Rydberg blockade on a 34-site patch of the kagome lattice, at detuning Δ = 6

34 atoms sit on a triangular grid of spacing 1 (dots are empty):
   .   .   .   .   .   1   .   .
 .   .   .   2   .   3   .   .
   .   4   5   6   7   8   9   .
 .   .  10   .  11   .  12   .
   .  13  14  15  16  17  18   .
 .  19   .  20   .  21   .  22
  23  24  25  26  27  28  29  30
31   .  32   .  33   .   .   .
   .   .   .   .  34   .   .   .
A radius of 2.3 blockades 160 pairs. No such pair may be doubly excited. In units of half the Rabi frequency, H = −Σ σˣᵢ − Δk on the allowed configurations, where k counts excited atoms and Δ = 6. Bound the lowest energy E₀.

Bounds, including those on Hψ/ψ, ⟨k⟩ and the cliques' levels, are rounded outwards (lower ones down, upper ones up). Widths come from the printed bounds.

Keeping the blockade only inside the cliques {1,3,7,8,9}, {2,4,5,6,10}, {11,12,16,17,21}, {13,14,15,20,25}, {18,22,29,30}, {19,23,24,31,32}, {26,27,28,33,34} enlarges the space, which can only lower the energy. Each clique is then a superatom whose drive grows as √size, with lowest level −(6 + √(36 + 4×5))/2 > −6.742 and −(6 + √(36 + 4×4))/2 > −6.606, so E₀ ≥ −6×6.742 − 6.606 = −47.058.

Off-diagonal elements are ≤ 0, so E₀ ≥ min Hψ/ψ for any ψ > 0 (Barta). The N(k) configurations with k excitations leave at most F(k) atoms free to be excited. Take ψ = 1.34ᵏ. Then Hψ/ψ (last column) is lowest for an excited set that leaves the most free:
k | N | such a set | its free atoms | F | −k/1.34 − 6k − 1.34F ≥
0 | 1 | {} | {1…34} | 34 | −45.56
1 | 34 | {1} | {2,4,5,6,10…34} | 29 | −45.61
2 | 401 | {30,34} | {1…17,19,20,21,23,24,25,31,32} | 25 | −47
3 | 2078 | {1,30,34} | {2,4,5,6,10…17,19,20,21,23,24,25,31,32} | 20 | −47.04
4 | 4942 | {1,12,29,34} | {2,4,5,6,10,13,14,15,19,20,23,24,25,31,32} | 15 | −47.09
5 | 5187 | {1,2,12,29,34} | {13,14,15,19,20,23,24,25,31,32} | 10 | −47.14
6 | 2086 | {1,2,12,15,29,34} | {19,23,24,31,32} | 5 | −47.18
7 | 224 | {1,2,12,13,26,29,31} | {} | 0 | −47.23
So this ψ gives E₀ ≥ −47.23. From above, ψ = 7.4ᵏ weights the rows by N×54.76ᵏ, mostly k = 6 (14.4%) and k = 7 (84.9%). The unrounded weights give ⟨k⟩ ≥ 6.842, so E₀ ≤ −(6 + 2/7.4)⟨k⟩ ≤ −42.90.

Now let ψ be any function of k. Barta gives E₀ ≥ −47.2 if every ratio r(k) = ψ(k+1)/ψ(k) has F(k)r(k) ≤ 47.2 − 6k − k/r(k−1). Rounding each down:
  r(0) = 47.2/34 → 1.388
  r(1) = (47.2 − 6 − 1/1.388)/29 → 1.395
  r(2) = (47.2 − 12 − 2/1.395)/25 → 1.35
  r(3) = (47.2 − 18 − 3/1.35)/20 → 1.348
  r(4) = (47.2 − 24 − 4/1.348)/15 → 1.348
  r(5) = (47.2 − 30 − 5/1.348)/10 → 1.349
  r(6) = (47.2 − 36 − 6/1.349)/5 → 1.35
and finally 47.2 − 42 − 7/1.35 ≈ 0.015 ≥ 0. This is a tridiagonal eigenproblem with squared off-diagonals (k+1)F(k) = 34, 58, 75, 80, 75, 60, 35. Rayleigh's upper bound replaces F(k) by its mean (k+1)N(k+1)/N(k), giving 34, 2²×401/34 ≈ 47.2, 3²×2078/401 ≈ 46.6, 4²×4942/2078 ≈ 38.1, 5²×5187/4942 ≈ 26.2, 6²×2086/5187 ≈ 14.5, 7²×224/2086 ≈ 5.26.

Barta's and Rayleigh's bounds, each optimized separately, with parameters counted after symmetry and widths relative to the 2.3843 that driving provably gains below −42:
  ψ(k), from the two tridiagonal eigenvalues (7 parameters): [−47.1916, −42.9294], 179%
  a factor per excited atom (34 parameters, 0.5 s): [−46.6467, −44.2353], 101%
  × a function of k (40 parameters, 0.8 s): [−46.2954, −44.2361], 86%
  × a factor per free atom (70 parameters, 4 s): [−44.8506, −44.3515], 21%
  eigenvector (all 14,953 configurations): [−44.3844, −44.3843]

Eigenvectors also give E₀ ≥ −42.7267 at Δ = 5.75 and −46.0485 at 6.25. By concavity in Δ, the ground state's ⟨k⟩ lies between 4(44.3843 − 42.7267) = 6.6304 and 4(46.0485 − 44.3843) = 6.6568. So a measurement finds one of the 224 maximum independent sets with probability ≥ ⟨k⟩ − 6 ≥ 0.6304 (numerically 0.69).